An electron in a nanocrystal of tetrahedral symmetry with 26 facets

In nm, the crystal is cut out by x ≤ 2, x + y ≤ 3, x + y − z ≤ 4 and x + y + z ≤ 3, with their images under permutations of x, y and z and changes of two signs. Bound the lowest eigenvalue λ of the continuum −∇² with hard walls, and the confinement energy 38.1λ/m meV for an effective mass of m = 0.2 electron masses.

Bounds are rounded outwards (lower ones down, upper ones up). Gaps, percentages and energies in meV come from the printed bounds.

facet | copies | corners | area | distance from (0, 0, 0) | copies×area/distance
x = 2 | 6 | (2, 0, −1), (2, 1, −1), (2, 1, 0), (2, 0, 1), (2, −1, 1), (2, −1, 0) | 3 | 2 | 9
x + y = 3 | 12 | (2, 1, −1), (1, 2, −1), (1, 2, 0), (2, 1, 0) | √2 | 3√2/2 | 8
x + y − z = 4 | 4 | (1, 1, −2), (1, 2, −1), (2, 1, −1) | √3/2 | 4√3/3 | 3/2
x + y + z = 3 | 4 | (2, 1, 0), (1, 2, 0), (0, 2, 1), (0, 1, 2), (1, 0, 2), (2, 0, 1) | 3√3 | √3 | 12

The volume is 12 + 12 + 8/3 + 12 = 116/3, and a ball of that volume has a lower level (Faber–Krahn), so λ ≥ 2.242. A trial state that is constant on scaled copies of the surface gives λ ≤ π²Σ(area/distance)/(3×volume) ≈ π²×30.500/(3×38.667), at most 2.596.

The section at height z or −z has the area S = 14 − 2z − z² for 0 ≤ z ≤ 1 and 23 − 14z + 2z² for 1 ≤ z ≤ 2. By Faber–Krahn in the plane it costs at least V = (2.4048255…)²π/S, so the lowest level of −f″ + Vf is a lower bound. With each slab's least V, integrate −f″ + Vf = 2.12f downwards from f(2) = 0:

down to z | largest S | V ≥ | −f′/f
1.9 | 3.620 | 5.01 | 10.1
1.8 | 4.280 | 4.24 | 5.15
1.7 | 4.980 | 3.64 | 3.50
1.6 | 5.720 | 3.17 | 2.67
1.5 | 6.500 | 2.79 | 2.16
1.4 | 7.320 | 2.48 | 1.81
1.3 | 8.180 | 2.22 | 1.54
1.2 | 9.080 | 2.00 | 1.32
1.1 | 10.02 | 1.81 | 1.14
1 | 11.00 | 1.65 | 0.982
0.9 | 11.39 | 1.59 | 0.846
0.8 | 11.76 | 1.54 | 0.726
0.7 | 12.11 | 1.50 | 0.619
0.6 | 12.44 | 1.46 | 0.521
0.5 | 12.75 | 1.42 | 0.428
0.4 | 13.04 | 1.39 | 0.340
0.3 | 13.31 | 1.36 | 0.256
0.2 | 13.56 | 1.33 | 0.172
0.1 | 13.79 | 1.31 | 0.089
0 | 14.00 | 1.29 | 0.0059

With no node and f still growing at the middle, λ ≥ 2.12. Among states even under x ↔ y and x ↔ −y, Liu's Crouzeix–Raviart bound (11496 faces) puts the first two levels above 2.20 and 4.08. Given the second, Lehmann–Goerisch turns each Ritz upper bound into a lower one, here with polynomials on 74 tetrahedra:

degree | functions | lower | upper | gap/upper | time
2 | 76 | 2.25 | 2.47 | 8.9% | 10 ms
3 | 281 | 2.369 | 2.380 | 0.46% | 30 ms
4 | 696 | 2.3742 | 2.3767 | 0.11% | 80 ms
6 | 2452 | 2.37555 | 2.37593 | 0.016% | 0.4 s

With 2.37555 ≤ λ ≤ 2.37593, the energy is 452.542 to 452.615 meV, of which Faber–Krahn proves 94% and the slices 89%. The lowest level that is odd under x ↔ y lies in [4.726, 4.739], by the same method, so it is 447.6 to 450.3 meV higher.